Density-matrix bounds for mercaptophosphaethyne (HSCP) as the orbital space grows

The model geometry is planar Cs, with these bond lengths in Å: C–P 1.55; C–S 1.68; S–H 1.33. Angles: P–C–S 180°, H–S–C 100°. H(M) is the Coulomb Hamiltonian of 10 electrons in the 5 highest filled orbitals of restricted Hartree–Fock/cc-pVDZ and the first M − 5 of their MP2 natural virtual orbitals, with 14 inner orbitals (12 a′, 2 a″) kept full. This finite model is defined by its integrals in double precision, and its lower bounds say nothing about the continuum.

Orbitals (Cs labels; main atomic weights; outer means beyond the valence shells):
1 (a′): in-plane π(C–S); S 3p 53%, S 3s 13%, H 1s 9%
2 (a′): σ(C–P, C–S); P 3p 40%, P 3s 27%, C 2p 15%
3 (a″): π(C–S); S 3p 57%, C 2p 31%
4 (a′): in-plane π(C–P); C 2p 46%, P 3p 41%
5 (a″): mixed π; P 3p 47%, S 3p 36%
6 (a″): π*(C–P); C 2p 50%, P 3p 42%
7 (a′): in-plane π*(C–P); P 3p 56%, C 2p 41%
8 (a′): σ*(C–P); P 3p 42%, C 2s 19%, non-valence 15%
9 (a′): partly outer
10 (a′): σ*(S–H); S 3p 35%, H 1s 27%, non-valence 32%
11 (a″): outer S d

E(M) is its lowest singlet eigenvalue, in millihartree (mEh) from the Hartree–Fock determinant Φ, at −776.6622 hartree. How tight are the lower bounds at M = 6, 7, 8, 10 and 11, and does a bound for one space hold in the next?

Energy bounds are rounded outwards (lower ones down, upper ones up), and the tabulated MP2, CCSD and CCSD(T) energies towards E. The gaps and percentages that follow come from the printed numbers, and are rounded up where marked ≤.

⟨H⟩ is linear in the one- and two-electron density matrices (the moments), so its minimum under conditions that every state obeys is a lower bound, here certified in interval arithmetic. The minimizing moments are called the optimum. With annihilators a, occupations n = a†a and their total N, ⟨B†B⟩ ≥ 0 for any linear combination B of monomials aa (D), a†a† (Q) or a†a (G). For aaa (T1) or a†aa (T2), the three-electron terms cancel in ⟨B†B + BB†⟩ ≥ 0. The moments are spin-invariant, and obey the sum rules ⟨X(N − 10)⟩ = ⟨XS_z⟩ = 0 for X = 1 or a†a.

The MP2 occupations of orbitals 6 to 11 are 0.063, 0.060, 0.020, 0.013, 0.012, 0.010. Full CI gives the trial states Ψ, which are numerically exact.
M | determinants | totally symmetric singlet functions | distinct moments | E ≤
6 | C(6,5)² = 36 | 12 | 201 | −22.7540
7 | C(7,5)² = 441 | 104 | 353 | −65.060
8 | C(8,5)² = 3,136 | 606 | 583 | −82.648
10 | C(10,5)² = 63,504 | 9,800 | 1,391 | −102.62
11 | C(11,5)² = 213,444 | 30,632 | 1,969 | −115.69

Lower bounds, each with its gap over the correlation energy −E(M) and its seconds (– was not run):
M | DQ | DQG | DQG+T1 | DQG+T1+T2
6 | −22.7541 (≤ 0.00044%, 0.07) | −22.7541 (≤ 0.00044%, 0.1) | −22.7541 (≤ 0.00044%, 0.3) | −22.7541 (≤ 0.00044%, 0.8)
7 | −227.9 (250%, 0.2) | −67.87 (4.3%, 0.3) | −67.025 (3.0%, 0.7) | −65.661 (0.92%, 3.8)
8 | −456 (452%, 0.3) | −88.85 (7.5%, 0.5) | −85.55 (3.5%, 1.4) | −83.229 (0.70%, 9.7)
10 | −1572 (1432%, 2.0) | −122.13 (19%, 3.2) | −110.57 (7.7%, 8.0) | –
11 | −1752 (1414%, 4.4) | −139.6 (21%, 7.2) | −127.22 (10%, 16) | –
At M = 6 there are only two holes, for which Q is exact.

At M = 7 (moments are uncertified), the DQG optimum violates T1, for example on orbitals 1 [in-plane π(C–S)], 2 [σ(C–P, C–S)], 4 [in-plane π(C–P)], 5 [mixed π], 6 [π*(C–P)] and 7 [in-plane π*(C–P)]. Take B₁ = a₄↑a₂↓a₂↑, B₂ = a₇↓a₇↑a₁↑, B₃ = a₇↑a₆↑a₅↓ and B₄ = a₇↓a₇↑a₄↑, with {B₁†, B₂} = {B₁†, B₃} = 0 (braces are anticommutators).
rounded mean of | Ψ | DQG
{B₁†, B₁} = n₂↑n₂↓n₄↑ + (1−n₂↑)(1−n₂↓)(1−n₄↑) = 1 − n₂↑ − n₂↓ − n₄↑ + n₂↑n₂↓ + n₂↑n₄↑ + n₂↓n₄↑ | 0.9605 | 0.9604
{B₂†, B₂} = n₁↑n₇↑n₇↓ + (1−n₁↑)(1−n₇↑)(1−n₇↓) | 0.0248 | 0.0268
{B₃†, B₃} = n₅↓n₆↑n₇↑ + (1−n₅↓)(1−n₆↑)(1−n₇↑) | 0.0073 | 0.0101
{B₄†, B₄} = n₄↑n₇↑n₇↓ + (1−n₄↑)(1−n₇↑)(1−n₇↓) | 0.0051 | 0.0039
{B₁†, B₄} = [n₄↑ + (1−n₄↑)]a†₂↑a†₂↓a₇↓a₇↑ = a†₂↑a†₂↓a₇↓a₇↑ | −0.0432 | −0.0475
{B₂†, B₃} = −[n₇↑ + (1−n₇↑)]a†₁↑a†₇↓a₆↑a₅↓ = −a†₁↑a†₇↓a₆↑a₅↓ | 0.0005 | 0.0008
{B₂†, B₄} = [n₇↑n₇↓ − (1−n₇↑)(1−n₇↓)]a†₁↑a₄↑ = −(1 − n₇↑ − n₇↓)a†₁↑a₄↑ | −0.0058 | −0.0071
{B₃†, B₄} = −[n₇↑ + (1−n₇↑)]a†₅↓a†₆↑a₇↓a₄↑ = −a†₅↓a†₆↑a₇↓a₄↑ | 0.0017 | 0.0028
For B = B₁ + 4B₂ − 4B₃ + 14B₄, the last column gives ⟨B†B + BB†⟩ = 0.9604 + 16×0.0268 + 16×0.0101 + 196×0.0039 − 28×0.0475 − 32×0.0008 − 112×0.0071 − 112×0.0028 = −0.1492, against 0.4081 in Ψ. Alone, this 4×4 block gains next to nothing.

At M = 7, the DQG optimum violates T2, for example on orbitals 3 [π(C–S)], 5 [mixed π], 6 [π*(C–P)] and 7 [in-plane π*(C–P)]. Take B₁ = a†₇↓a₆↑a₃↑ and B₂ = a†₇↓a₆↑a₅↑.
rounded mean of | Ψ | DQG
{B₁†, B₁} = n₃↑n₆↑(1−n₇↓) + (1−n₃↑)(1−n₆↑)n₇↓ = n₇↓ + n₃↑n₆↑ − n₃↑n₇↓ − n₆↑n₇↓ | 0.0199 | 0.0173
{B₂†, B₂} = n₅↑n₆↑(1−n₇↓) + (1−n₅↑)(1−n₆↑)n₇↓ | 0.0099 | 0.0062
{B₁†, B₂} = [n₆↑(1−n₇↓) − (1−n₆↑)n₇↓]a†₃↑a₅↑ = (n₆↑ − n₇↓)a†₃↑a₅↑ | 0.0102 | 0.0112
In the last column the cross term's size exceeds the Cauchy–Schwarz limit √(0.0173×0.0062) = 0.0104. For B = B₁ − 2B₂, ⟨B†B + BB†⟩ = 0.0173 + 4×0.0062 − 4×0.0112 = −0.0027, against 0.0187 in Ψ. Alone, this 2×2 block gains next to nothing.

At M = 8, the DQG optimum violates T1, for example on orbitals 4 [in-plane π(C–P)], 6 [π*(C–P)] and 7 [in-plane π*(C–P)]. Take B₁ = a₇↑a₆↑a₄↓ and B₂ = a₇↑a₆↓a₄↑.
rounded mean of | Ψ | DQG
{B₁†, B₁} = n₄↓n₆↑n₇↑ + (1−n₄↓)(1−n₆↑)(1−n₇↑) = 1 − n₄↓ − n₆↑ − n₇↑ + n₄↓n₆↑ + n₄↓n₇↑ + n₆↑n₇↑ | 0.0090 | 0.0071
{B₂†, B₂} = n₄↑n₆↓n₇↑ + (1−n₄↑)(1−n₆↓)(1−n₇↑) | 0.0031 | 0.0033
{B₁†, B₂} = [n₇↑ + (1−n₇↑)]a†₄↓a†₆↑a₆↓a₄↑ = a†₄↓a†₆↑a₆↓a₄↑ | 0.0032 | 0.0065
In the last column the cross term's size exceeds the Cauchy–Schwarz limit √(0.0071×0.0033) = 0.0048. For B = B₁ − B₂, ⟨B†B + BB†⟩ = 0.0071 + 0.0033 − 2×0.0065 = −0.0026, against 0.0057 in Ψ. Alone, this 2×2 block gives E ≥ −88.83, closing 0.3% of the gap.

At M = 8, the DQG optimum violates T2, for example on orbitals 2 [σ(C–P, C–S)], 4 [in-plane π(C–P)], 7 [in-plane π*(C–P)] and 8 [σ*(C–P)]. Take B₁ = a†₈↓a₈↑a₇↑ and B₂ = a†₄↓a₈↑a₂↑.
rounded mean of | Ψ | DQG
{B₁†, B₁} = n₇↑n₈↑(1−n₈↓) + (1−n₇↑)(1−n₈↑)n₈↓ = n₈↓ + n₇↑n₈↑ − n₇↑n₈↓ − n₈↑n₈↓ | 0.0055 | 0.0041
{B₂†, B₂} = n₂↑(1−n₄↓)n₈↑ + (1−n₂↑)n₄↓(1−n₈↑) | 0.0043 | 0.0015
{B₁†, B₂} = [n₈↑ + (1−n₈↑)]a†₄↓a†₇↑a₈↓a₂↑ = a†₄↓a†₇↑a₈↓a₂↑ | 0.0020 | 0.0041
In the last column the cross term's size exceeds the Cauchy–Schwarz limit √(0.0041×0.0015) = 0.0025. For B = B₁ − B₂, ⟨B†B + BB†⟩ = 0.0041 + 0.0015 − 2×0.0041 = −0.0026, against 0.0058 in Ψ. Alone, this 2×2 block gives E ≥ −88.78, closing 1.1% of the gap.

The best bounds enclose the fall in E at each step. The last two columns name the first trial state that lies below the smaller space's lower bound.
step | at least | at most | undercuts DQG | undercuts DQ
6 → 7 | −22.7541 − (−65.060) = 42.3059 | −22.7540 − (−65.661) = 42.907 | M = 7 | M = 7
7 → 8 | −65.661 − (−82.648) = 16.987 | −65.060 − (−83.229) = 18.169 | M = 8 | none here
8 → 10 | −83.229 − (−102.62) = 19.391 | −82.648 − (−110.57) = 27.922 | M = 10 | none here
10 → 11 | −110.57 − (−115.69) = 5.12 | −102.62 − (−127.22) = 24.6 | none here | none here
So a bound does not carry over: the best one for M = 6, 7, 8 or 10 is provably false in the next space.

Floating-point approximations, and the side of E(M) on which the bounds put them:
M | MP2 | CCSD | CCSD(T)
6 | −13.0 above | −22.7540 undecided | −22.7540 undecided
7 | −51.9 above | −64.00 above | −64.32 above
8 | −74.1 above | −81.09 above | −81.52 above
10 | −89.3 above | −100.72 above | −101.39 above
11 | −101.4 above | −113.6 above | −114.42 above
With all 36 virtual orbitals, MP2 gives −207.9.